A ladder of bounds on the lowest ¹A₁ and ³B₂ levels of two electrons on three charges 1/2 (isosceles triangle with apex angle 90°, R = 2.5 bohr)

Two electrons move in the continuum around fixed point charges: X(1) and X(3) are each a distance R from X(2), at an angle of 90°, where R = 2.5. In atomic units Ĥ = h₁ + h₂ + 1/r₁₂, with h = −∇²/2 − (1/2)/r_X(1) − (1/2)/r_X(2) − (1/2)/r_X(3). Energies omit the Coulomb energy among the centres, 2·(1/4)/2.5 + (1/4)/3.536 ≈ 0.271. The point group is C2v, with X(1) at (0, 1.77, −0.59), X(2) at (0, 0, 1.18) and X(3) at (0, −1.77, −0.59). In each of the sectors ¹A₁ (totally symmetric) and ³B₂ (transforming like y), the levels are E₀ ≤ E₁ ≤ …, with each multiplet counted once. Enclose E₀.

Bounds are rounded outwards (lower ones and ρ down, upper ones up). Percentage gaps come from the printed numbers.

The simplest bound unites the centres. With the hydrogen-like g_A = −∇²/2 − 1.5/r_A, h = (1/3)g_X(1) + (1/3)g_X(2) + (1/3)g_X(3), so dropping the repulsion and filling each g's shells gives at least −2.25 for singlets (1s²) and −1.40625 for triplets (1s 2s). The states of h below −0.053 are counted by the eigenvalues above 1 of its Birman–Schwinger kernel. Expanding that in 1518 Sturmians, with a bound on the rest, shows that eigenvalue number 31 is at most 0.946, so there are only 30: 13×a₁ + 7×b₂ + 7×b₁ + 3×a₂. Gaussian orbitals |i⟩ approximate those, and 5×a₁ + 2×b₂ + a₂ + 2×b₁ more allow for correlation. Bounds on their residuals prove h ≥ Σ eᵢ|i⟩⟨i| − 0.053(1 − P), where P projects on all 40. These are the main ones used below, with their radius about the centre of charge, their mean inverse distance from each kind of centre (which shows where they sit) and their e:

orbital | √⟨r²⟩ | ⟨1/r_X(1)⟩ | ⟨1/r_X(2)⟩ | e
1a₁ | 2.34 | 0.47 | 0.59 | −0.5302
1b₂ | 3.53 | 0.44 | 0.33 | −0.3120
2a₁ | 3.96 | 0.31 | 0.39 | −0.2627
3a₁ | 6.4 | 0.20 | 0.23 | −0.1879
4a₁ | 7.0 | 0.19 | 0.18 | −0.1343
2b₂ | 7.9 | 0.18 | 0.17 | −0.1322
3b₂ | 8.2 | 0.17 | 0.16 | −0.1262
5a₁ | 8.0 | 0.15 | 0.16 | −0.1202
4b₂ | 15 | 0.10 | 0.10 | −0.0731
5b₂ | 12 | 0.10 | 0.10 | −0.0716

¹A₁ has 18·19/2 (a₁⊗a₁) + 9·10/2 (b₂⊗b₂) + 9·10/2 (b₁⊗b₁) + 4·5/2 (a₂⊗a₂) = 271 configurations. ³B₂ has 18·9 (a₁⊗b₂) + 9·4 (b₁⊗a₂) = 198 configurations. Without repulsion a configuration has its bare energy, the sum of its e. A state with an electron outside P is only known to lie above −0.5302 − 0.053 = −0.5832, a ceiling on every bound from these orbitals. Bazley's projection restores part of the repulsion: by Cauchy–Schwarz, 1/r₁₂ is at least the operator that is (Q r₁₂ Q)⁻¹ on a set Q of configurations and 0 elsewhere, so that replacement lowers every level.

Alone in Q, a configuration is lifted by 1/⟨r₁₂⟩, which is less than its true ⟨1/r₁₂⟩, while the others stay at their bare energies. The lowest few are:

sector | configuration | bare | ⟨r₁₂⟩ | bare + 1/⟨r₁₂⟩ | ⟨1/r₁₂⟩
¹A₁ | (1a₁)² | −0.5302 − 0.5302 = −1.0604 | 3.009 | −0.73 | 0.434
¹A₁ | 1a₁ 2a₁ | −0.5302 − 0.2627 = −0.7929 | 3.808 | −0.53 | 0.355
¹A₁ | 1a₁ 3a₁ | −0.5302 − 0.1879 = −0.7181 | 6.244 | −0.56 | 0.222
¹A₁ | 1a₁ 4a₁ | −0.5302 − 0.1343 = −0.6645 | 6.872 | −0.52 | 0.187
¹A₁ | 1a₁ 5a₁ | −0.5302 − 0.1202 = −0.6504 | 7.767 | −0.52 | 0.158
³B₂ | 1a₁ 1b₂ | −0.5302 − 0.3120 = −0.8422 | 4.446 | −0.62 | 0.260
³B₂ | 1a₁ 2b₂ | −0.5302 − 0.1322 = −0.6624 | 7.583 | −0.53 | 0.159
³B₂ | 1a₁ 3b₂ | −0.5302 − 0.1262 = −0.6564 | 8.039 | −0.53 | 0.150
³B₂ | 1a₁ 4b₂ | −0.5302 − 0.0731 = −0.6033 | 14.17 | −0.53 | 0.0912
³B₂ | 1a₁ 5b₂ | −0.5302 − 0.0716 = −0.6018 | 11.95 | −0.52 | 0.0959

With Q made of all configurations of the lowest orbitals (15 s in all), each sector's first two levels are bounded as follows:

orbitals | size of Q in ¹A₁ | E₀ ≥ | E₁ ≥ | size of Q in ³B₂ | E₀ ≥ | E₁ ≥
1 | 1 | −0.7929 | −0.7281 | 0 | −0.8422 | −0.6624
2 | 2 | −0.7929 | −0.7257 | 1 | −0.6624 | −0.6564
3 | 4 | −0.7240 | −0.7181 | 2 | −0.6624 | −0.6564
4 | 5 | −0.7230 | −0.7181 | 2 | −0.6624 | −0.6564
6 | 12 | −0.7226 | −0.6504 | 4 | −0.6624 | −0.6564
9 | 18 | −0.7222 | −0.6504 | 13 | −0.6158 | −0.6033
13 | 34 | −0.7216 | −0.6251 | 21 | −0.6157 | −0.6033
30 | 153 | −0.7205 | ceiling | 112 | −0.6148 | ceiling
35 | 202 | −0.7192 | ceiling | 152 | −0.6137 | ceiling
40 | 271 | −0.7135 | ceiling | 198 | −0.6112 | ceiling

For a normalized ψ of K symmetrized correlated Gaussians, λ = ⟨Ĥ⟩ is an upper bound and r = (Ĥ − λ)ψ is the residual. If λ < ρ ≤ E₁, then (Ĥ − E₀)(Ĥ − ρ) ≥ 0, which gives Temple's E₀ ≥ λ − ‖r‖²/(ρ − λ). Even with half its kinetic energy, h is certified to stay above −0.71. So with T the electrons' kinetic energy and any s > 0, Ĥ + c ≥ (T + s)/2 for c = 1.42 + s/2. Dividing the product by Ĥ + c discounts the residual's short wavelengths, and gives the weighted bound E₀ ≥ λ − μ(ρ + c)/(ρ − λ) for a certified μ ≥ 2⟨r|(T + s)⁻¹|r⟩. Both norms are rounded up far enough to cover the rounding of λ.

¹A₁ has ρ = −0.584, s = 0.5 and c = 1.67:

K | λ | ‖r‖² | μ | Temple's bound | weighted bound | seconds
4 | −0.700 | 0.0655 | 0.0154 | −1.265 | −0.845 | 0.1
8 | −0.7054 | 0.0394 | 0.00435 | −1.030 | −0.7444 | 0.3
16 | −0.70724 | 0.0204 | 0.000933 | −0.873 | −0.71547 | 0.6
32 | −0.70757 | 0.00909 | 0.000167 | −0.7812 | −0.70904 | 1.7
64 | −0.707635 | 0.00408 | 1.98×10⁻⁵ | −0.7407 | −0.707809 | 4.3
128 | −0.7076422 | 0.00149 | 2.08×10⁻⁶ | −0.7197 | −0.7076605 | 13
256 | −0.70764296 | 0.000606 | 2.96×10⁻⁷ | −0.71255 | −0.70764556 | 49

In the last row ρ − λ = 0.12364296, so the weighted bound subtracts 2.96×10⁻⁷·1.086/0.12364296 ≤ 0.00000260.

³B₂ has ρ = −0.584, s = 0.5 and c = 1.67:

K | λ | ‖r‖² | μ | Temple's bound | weighted bound | seconds
4 | −0.601 | 0.0514 | 0.0144 | −3.63 | −1.521 | 0.1
8 | −0.6062 | 0.0383 | 0.00559 | −2.34 | −0.8797 | 0.3
16 | −0.6086 | 0.0219 | 0.00134 | −1.499 | −0.6678 | 0.6
32 | −0.60927 | 0.00992 | 0.000222 | −1.002 | −0.61882 | 1.3
64 | −0.60935 | 0.00401 | 2.57×10⁻⁵ | −0.768 | −0.61046 | 3.9
128 | −0.609362 | 0.00168 | 3.50×10⁻⁶ | −0.6757 | −0.609512 | 13
256 | −0.6093639 | 0.000583 | 5.93×10⁻⁷ | −0.6324 | −0.6093893 | 45

In the last row ρ − λ = 0.0253639, so the weighted bound subtracts 5.93×10⁻⁷·1.086/0.0253639 ≤ 0.0000254.

Here are the lower bounds together. In brackets is each one's gap to the best upper bound, relative to the ionization energy (the ion's ground energy, from a separate trial function, less this level's upper bound: −0.530 + 0.707 = 0.177 for ¹A₁, −0.530 + 0.609 = 0.079 for ³B₂).

method | ¹A₁ | ³B₂
united centres | −2.25 (871%) | −1.407 (1010%)
bare | −1.0604 (199%) | −0.8422 (295%)
Bazley, one configuration | −0.7929 (48%) | −0.6624 (67%)
Bazley, 40 orbitals | −0.7135 (3.3%) | −0.6112 (2.3%)
Temple | −0.71255 (2.8%) | −0.6324 (29%)
weighted | −0.70764556 (0.0015%) | −0.6093893 (0.032%)
E₀ ∈ | [−0.70764556, −0.70764296] | [−0.6093893, −0.6093639]

³B₂ − ¹A₁ is in [0.09825366, 0.09828166], and the first row whose bound on ³B₂ proves that order is "Bazley, one configuration". Adding at most 0.271 for the centres puts ¹A₁ below −0.436, at least 0.186 below separated centres with one 1s electron on a charge 1/2 and one 1s electron on another charge 1/2 (−1/8 − 1/8 = −0.25), which is not the only way to break up. Adding at most 0.271 for the centres puts ³B₂ below −0.338, at least 0.088 below separated centres with one 1s electron on a charge 1/2 and one 1s electron on another charge 1/2. The lowest triplet is ³B₂, as the same methods give at least −0.5832 in every other sector. The last trial functions have these means, which are not bounds (Σ runs over the electrons, and equivalent centres are averaged):

state | kinetic energy | r₁₂ | 1/r₁₂ | Σ1/r_X(1) | Σ1/r_X(2)
¹A₁ | 0.339 | 4.28 | 0.286 | 0.854 | 0.958
³B₂ | 0.385 | 5.74 | 0.203 | 0.798 | 0.798